Smearing bounds for an electron gas in two bands

Point charges Z fill space on a rigid background of charge density −3/(4πr_s³), with Coulomb forces, in Hartree units. We bound the ground-state energy per particle, ε, at r_s = 0.3, 2, 8 and 60.

Species | Fixed share | Z | Mass | Statistics
A | 0.2 | 1 | 1 | Fermi, four flavours
B | 0.8 | 1 | 3 | Fermi, twelve flavours

Bounds are rounded outwards (lower ones down, upper ones up), and each species' trial energy is rounded up. Gaps come from the printed numbers.

Following Lieb and Narnhofer, smear each charge over a radius R, with a share Q(y) of it within yR. By Newton's theorem that lowers the repulsion, and with the self-energies Z²α/R added the electrostatic energy is positive. Here α = (1 + ∫₀¹Q²/y² dy)/2. The background costs ZβR²/(2r_s³) more, with β = ∫₀¹y² dQ. The best R = r_s∛(Zα/β) bounds the potential energy by −cZ^(5/3)/r_s, where c = (3/2)∛(α²β).

(a) The density ∝ (1 − y²)/y² has Q = (3/2)y − (1/2)y³, so Q²/y² = 9/4 − (3/2)y² + (1/4)y⁴. Then 2α = 1 + 9/4 − 1/2 + 1/20 = 14/5, and β = 1/2 − 3/10 = 1/5. So ∛(α/β) = 1.913 and c ≤ 1.0978.

(b) The density ∝ (1 + y²)(1 − y⁵) has Q = (40/37)y³ + (24/37)y⁵ − (15/37)y⁸ − (12/37)y¹⁰, so Q²/y² = (1600/1369)y⁴ + (1920/1369)y⁶ + (576/1369)y⁸ − (1200/1369)y⁹ − (1680/1369)y¹¹ − (576/1369)y¹³ + (225/1369)y¹⁴ + (360/1369)y¹⁶ + (144/1369)y¹⁸. Then 2α = 1 + 320/1369 + 1920/9583 + 64/1369 − 120/1369 − 140/1369 − 288/9583 + 15/1369 + 360/23273 + 144/26011 = 4001740/3095309, and β = 24/37 + 120/259 − 12/37 − 10/37 = 134/259. So ∛(α/β) = 1.077 and c ≤ 0.9003.

(c) The density ∝ y³(1 − y)² has Q = 28y⁶ − 48y⁷ + 21y⁸, so Q²/y² = 784y¹⁰ − 2688y¹¹ + 3480y¹² − 2016y¹³ + 441y¹⁴. Then 2α = 1 + 784/11 − 224 + 3480/13 − 144 + 147/5 = 976/715, and β = 21 − 112/3 + 84/5 = 7/15. So ∛(α/β) = 1.135 and c ≤ 0.9020.

The uniform ball has α = β = 3/5 and c = 9/10, the best of these. Ideal Fermi seas bound the kinetic energy by (0.2 × 0.23805 + 0.8 × 0.096127)/r_s² = 0.12451/r_s². From above, fermions take the best of a Fermi sea, a polarized one and a polarized determinant of Gaussians on a bcc lattice. The species are either mixed but independent, or apart in neutral domains, and the table has each one's energy per particle.

r_s | 0.3 | 2 | 8 | 60
ε ≥, (a) | −2.276 | −0.5178 | −0.1353 | −0.01827
ε ≥, (b) | −1.618 | −0.4191 | −0.1106 | −0.01498
ε ≥, (c) | −1.624 | −0.4199 | −0.1109 | −0.01500
ε ≥, uniform balls | −1.617 | −0.4189 | −0.1106 | −0.01497
A mixed | 1.937 (sea) | −0.0468 (sea) | −0.0359 (crystal) | −0.00728 (crystal)
B mixed | 0.288 (sea) | −0.1419 (polarized) | −0.0697 (crystal) | −0.01219 (crystal)
ε ≤, mixed | 0.618 | −0.1228 | −0.0629 | −0.01120
A apart | 6.523 (sea) | −0.0078 (sea) | −0.0457 (crystal) | −0.01170 (crystal)
B apart | 0.399 (sea) | −0.1424 (polarized) | −0.0737 (crystal) | −0.01306 (crystal)
ε ≤, apart | 1.624 | −0.1154 | −0.0681 | −0.01278
best gap/(0.9/r_s) | 75% | 66% | 38% | 15%